Is the CCSD density matrix that of any state? 1,2-difluoroethane (FCH₂CH₂F) with C–H at 2.2 Å, (8e, 8o)

The model geometry is C2h, with these bond lengths in Å: C1–F1, C2–F2 1.37; C1–C2 1.53; C1–H1, C1–H2, C2–H3, C2–H4 1.09. Angles: F1–C1–C2 109°, H1–C1–C2 111°. Dihedrals: H1–C1–C2–F2 −62°, F1–C1–C2–F2 180°. From there C1–H1, C1–H2, C2–H3 and C2–H4 are set to 2.2 Å, the pieces moving rigidly. H is the Coulomb Hamiltonian of 8 electrons in the 8 natural orbitals of a ¹Ag CASSCF/6-31G solution, with 13 inner orbitals (6 ag, 1 bg, 1 au, 5 bu) kept full. This finite model is defined by its integrals in double precision, and its lower bounds say nothing about the continuum.

Orbitals (C2h labels; main atomic weights):
1 (bu): σ(C–H); C 2p 38%, C 2s 35%
2 (au): σ(C–H); C 2p 60%, H 1s 37%
3 (ag): σ(C–C, C–H); H 1s 54%, C 2p 33%
4 (bg): σ(C–H); H 1s 78%, C 2p 20%
5 (bu): σ*(C–H); H 1s 76%, C 2s 12%
6 (au): σ*(C–H); H 1s 63%, C 2p 35%
7 (ag): σ*(C–H); H 1s 45%, C 2p 37%
8 (bg): σ*(C–H); C 2p 75%, H 1s 21%

The determinant Φ with occupations |22220000⟩ lies at −276.0787 hartree. E is H's lowest singlet eigenvalue, in millihartree (mEh) from there, and −E will be called the correlation energy. Which positivity conditions do the CCSD moments break, and does that take the CCSD energy below E?

Energy bounds are rounded outwards (lower ones down, upper ones up), and the Hartree–Fock, MP2, CCSD and CCSD(T) energies towards E. The bounds' gaps, and the percentages that follow, come from the printed numbers.

⟨H⟩ is linear in the one- and two-electron density matrices (the moments), so its minimum under conditions that every state obeys is a lower bound, here certified in interval arithmetic. The minimizing moments are called the optimum. With annihilators a, occupations n = a†a and their total N, ⟨B†B⟩ ≥ 0 for any linear combination B of monomials aa (D), a†a† (Q) or a†a (G). For aaa (T1) or a†aa (T2), the three-electron terms cancel in ⟨B†B + BB†⟩ ≥ 0. The moments are spin-invariant, and obey the sum rules ⟨X(N − 8)⟩ = ⟨XS_z⟩ = 0 for X = 1 or a†a.

Full CI (468 ¹Ag functions) gives a state Ψ with the leading weights |22220000⟩ 0.443, |22111100⟩ 0.086, |22202000⟩ 0.042, |21211010⟩ 0.037, |22200200⟩ 0.030, |12121010⟩ 0.028. Ψ proves E ≤ −323.29 and is numerically exact, so a lower bound's gap to that is its own slack. MP2, CCSD (iterated from the CISD amplitudes) and CCSD(T) are floating-point values for the same H, on the restricted Hartree–Fock solution that Φ relaxes to. Its HOMO–LUMO gap is 0.27 hartree. In mEh from Φ, it lies at −5.00, MP2 at −173.17, CCSD at −313.32 and CCSD(T) at −325.69.

The CCSD moments are symmetrized matrix elements between its left (Λ) and right states. They obey the sum rules and give its energy, but since the two states differ, squares need not be positive. Like the optima, they are uncertified. In this selection, n with no arrow counts both spins, and S is an orbital's spin.
rounded mean of | Ψ | CCSD | DQG+T1+T2 | DQG
n₁ | 1.784 | 1.820 | 1.785 | 1.792
n₂ | 1.716 | 1.693 | 1.711 | 1.717
n₃ | 1.617 | 1.598 | 1.603 | 1.619
n₄ | 1.468 | 1.374 | 1.447 | 1.376
n₅ | 0.498 | 0.618 | 0.516 | 0.556
n₆ | 0.425 | 0.412 | 0.440 | 0.449
n₇ | 0.320 | 0.326 | 0.326 | 0.322
n₈ | 0.172 | 0.160 | 0.172 | 0.169
a†₅↑a†₅↓a₄↓a₄↑ | −0.186 | −0.301 | −0.192 | −0.265
a†₆↑a†₆↓a₄↓a₄↑ | −0.174 | −0.103 | −0.172 | −0.163
a†₅↑a†₅↓a₃↓a₃↑ | −0.149 | −0.092 | −0.145 | −0.110
S₅·S₆ | −0.079 | −0.125 | −0.082 | −0.079
S₃·S₄ | −0.079 | −0.125 | −0.084 | −0.091

An eigenvalue is the least value of a condition's mean square over B with coefficients of norm 1. For the CCSD moments:
condition | eigenvalue | its operator B
D | −0.042 | 0.74 a₅↓a₅↑ − 0.50 a₇↓a₇↑ + 0.39 a₄↓a₄↑ − 0.14 a₆↓a₆↑ − 0.14 a₂↓a₂↑ + …
Q | −0.040 | 0.72 a†₄↑a†₄↓ − 0.51 a†₂↑a†₂↓ + 0.37 a†₅↑a†₅↓ − 0.17 a†₇↑a†₇↓ − 0.13 a†₁↑a†₁↓ + …
G | −0.043 | 0.49 a†₄↑a₅↑ + 0.49 a†₄↓a₅↓ − 0.40 a†₂↑a₇↑ − 0.40 a†₂↓a₇↓ + 0.25 a†₅↑a₄↑ + …
T1 | −0.030 | 0.69 a₅↓a₅↑a₁↑ − 0.46 a₇↓a₇↑a₁↑ + 0.41 a₄↓a₄↑a₁↑ + 0.15 a₈↓a₇↑a₂↑ + 0.14 a₇↑a₅↓a₃↑ + …
T2 | −0.13 | 0.41 a†₄↓a₅↓a₅↑ − 0.40 n₅↓a₄↑ − 0.37 n₅↑a₄↑ − 0.24 n₆↑a₄↑ − 0.23 n₆↓a₄↑ + …

CCSD violates D, for example on orbitals 4 [σ(C–H)] and 5 [σ*(C–H)]. Take B₁ = a₄↓a₄↑ and B₂ = a₅↓a₅↑.
rounded mean of | Ψ | CCSD
B₁†B₁ = n₄↑n₄↓ | 0.607 | 0.518
B₂†B₂ = n₅↑n₅↓ | 0.125 | 0.140
B₁†B₂ = a†₄↑a†₄↓a₅↓a₅↑ | −0.186 | −0.301
In the last column the cross term's size exceeds the Cauchy–Schwarz limit √(0.518×0.140) = 0.269. For B = B₁ + 2B₂, ⟨B†B⟩ = 0.518 + 4×0.140 − 4×0.301 = −0.126, against 0.363 in Ψ.

CCSD violates Q, for example on orbitals 4 [σ(C–H)] and 5 [σ*(C–H)]. Take B₁ = a†₅↑a†₅↓ and B₂ = a†₄↑a†₄↓.
rounded mean of | Ψ | CCSD
B₁†B₁ = (1−n₅↑)(1−n₅↓) = 1 − n₅↑ − n₅↓ + n₅↑n₅↓ | 0.627 | 0.522
B₂†B₂ = (1−n₄↑)(1−n₄↓) = 1 − n₄↑ − n₄↓ + n₄↑n₄↓ | 0.139 | 0.144
B₁†B₂ = a₅↓a₅↑a†₄↑a†₄↓ = a†₄↑a†₄↓a₅↓a₅↑ | −0.186 | −0.301
In the last column the cross term's size exceeds the Cauchy–Schwarz limit √(0.522×0.144) = 0.274. For B = B₁ + 2B₂, ⟨B†B⟩ = 0.522 + 4×0.144 − 4×0.301 = −0.106, against 0.439 in Ψ.

CCSD violates G, for example on orbitals 2, 4 [σ(C–H)] and 5, 7 [σ*(C–H)]. Take B₁ = a†₇↑a₄↑, B₂ = a†₇↓a₄↓ and B₃ = a†₂↑a₅↑.
rounded mean of | Ψ | CCSD
B₁†B₁ = n₄↑(1−n₇↑) = n₄↑ − n₄↑n₇↑ | 0.643 | 0.566
B₂†B₂ = n₄↓(1−n₇↓) = n₄↓ − n₄↓n₇↓ | 0.643 | 0.566
B₃†B₃ = (1−n₂↑)n₅↑ = n₅↑ − n₂↑n₅↑ | 0.059 | 0.040
B₁†B₂ = a†₄↑a₇↑a†₇↓a₄↓ = −a†₄↑a†₇↓a₇↑a₄↓ | 0.017 | 0.035
B₁†B₃ = a†₄↑a₇↑a†₂↑a₅↑ = a†₂↑a†₄↑a₇↑a₅↑ | −0.029 | −0.083
B₂†B₃ = a†₄↓a₇↓a†₂↑a₅↑ = a†₂↑a†₄↓a₇↓a₅↑ | −0.108 | −0.157
For B = B₁ + 2B₂ + 6B₃, the last column gives ⟨B†B⟩ = 0.566 + 4×0.566 + 36×0.040 + 4×0.035 − 12×0.083 − 24×0.157 = −0.354, against 2.467 in Ψ.

CCSD violates T1, for example on orbitals 4 [σ(C–H)] and 5, 6 [σ*(C–H)]. Take B₁ = a₆↑a₅↓a₅↑ and B₂ = a₆↑a₄↓a₄↑ (braces are anticommutators).
rounded mean of | Ψ | CCSD
{B₁†, B₁} = n₅↑n₅↓n₆↑ + (1−n₅↑)(1−n₅↓)(1−n₆↑) = 1 − n₅↑ − n₅↓ − n₆↑ + n₅↑n₅↓ + n₅↑n₆↑ + n₅↓n₆↑ | 0.571 | 0.403
{B₂†, B₂} = n₄↑n₄↓n₆↑ + (1−n₄↑)(1−n₄↓)(1−n₆↑) | 0.094 | 0.206
{B₁†, B₂} = [n₆↑ + (1−n₆↑)]a†₅↑a†₅↓a₄↓a₄↑ = a†₅↑a†₅↓a₄↓a₄↑ | −0.186 | −0.301
In the last column the cross term's size exceeds the Cauchy–Schwarz limit √(0.403×0.206) = 0.288. For B = 2B₁ + 3B₂, ⟨B†B + BB†⟩ = 4×0.403 + 9×0.206 − 12×0.301 = −0.146, against 0.898 in Ψ.

CCSD violates T2, for example on orbitals 4 [σ(C–H)] and 5 [σ*(C–H)]. Take B₁ = n₄↓a₄↑, B₂ = a†₄↓a₅↓a₅↑, B₃ = n₅↑a₄↑ and B₄ = n₅↓a₄↑.
rounded mean of | Ψ | CCSD
{B₁†, B₁} = n₄↑n₄↓ + (1−n₄↑)n₄↓ = n₄↓ | 0.734 | 0.687
{B₂†, B₂} = (1−n₄↓)n₅↑n₅↓ + n₄↓(1−n₅↑)(1−n₅↓) | 0.649 | 0.614
{B₃†, B₃} = n₄↑n₅↑ + (1−n₄↑)n₅↑ | 0.249 | 0.309
{B₄†, B₄} = n₄↑n₅↓ + (1−n₄↑)n₅↓ | 0.249 | 0.309
{B₁†, B₂} = a†₄↑a†₄↓a₄↓a†₄↓a₅↓a₅↑ = a†₄↑a†₄↓a₅↓a₅↑ | −0.186 | −0.301
{B₁†, B₃} = n₄↑n₄↓n₅↑ + (1−n₄↑)n₄↓n₅↑ = n₄↓n₅↑ | 0.101 | 0.087
{B₁†, B₄} = n₄↑n₄↓n₅↓ + (1−n₄↑)n₄↓n₅↓ = n₄↓n₅↓ | 0.109 | 0.126
{B₂†, B₃} = a†₅↑a₅↑a₄↑a†₅↑a†₅↓a₄↓ = −a†₅↑a†₅↓a₄↓a₄↑ | 0.186 | 0.301
{B₂†, B₄} = a†₅↓a₅↓a₄↑a†₅↑a†₅↓a₄↓ = −a†₅↑a†₅↓a₄↓a₄↑ | 0.186 | 0.301
{B₃†, B₄} = n₄↑n₅↑n₅↓ + (1−n₄↑)n₅↑n₅↓ = n₅↑n₅↓ | 0.125 | 0.140
For B = B₁ + 2B₂ − B₃ − 2B₄, the last column gives ⟨B†B + BB†⟩ = 0.687 + 4×0.614 + 0.309 + 4×0.309 − 4×0.301 − 2×0.087 − 4×0.126 − 4×0.301 − 8×0.301 + 4×0.140 = −0.246, against 1.461 in Ψ.

The lower bounds L are:
conditions | L | gap over −E | seconds
DQ | −1831.16 | 466% | 0.1
DQG | −355.40 | 9.9% | 0.3
DQG+T1 | −336.89 | 4.2% | 0.6
DQG+T1+T2 | −327.57 | 1.3% | 3.2
Each comes with an identity ⟨H⟩ − L = a sum of squares, which holds for any moments that obey the sum rules. Split by condition, the certificates found give, in mEh:
certificate | moments | D | Q | G | T1 | T2 | rounding | ⟨H⟩ − L
DQ | Ψ | 752.02 | 755.83 | – | – | – | 0.02 | 1507.87
DQ | CCSD | 757.55 | 760.28 | – | – | – | 0.01 | 1517.84
DQG | Ψ | 3.96 | 3.77 | 24.37 | – | – | 0.01 | 32.11
DQG | CCSD | 3.70 | 5.23 | 33.15 | – | – | 0.00 | 42.08
DQG+T1 | Ψ | 0.58 | 0.56 | 4.30 | 8.15 | – | 0.01 | 13.60
DQG+T1 | CCSD | 0.88 | 1.33 | 6.76 | 14.60 | – | 0.00 | 23.57
DQG+T1+T2 | Ψ | 0.16 | 0.34 | 0.75 | 0.29 | 2.72 | 0.02 | 4.28
DQG+T1+T2 | CCSD | 0.43 | 0.90 | 2.73 | 0.00 | 10.19 | 0.00 | 14.25

CCSD is at least 9.97 mEh above E (about 3.1% of −E), although no state has its moments. CCSD(T) lies within the last pair of printed bounds, which do not say on which side of E it is. MP2 is at least 150.12 mEh above E (about 46% of −E).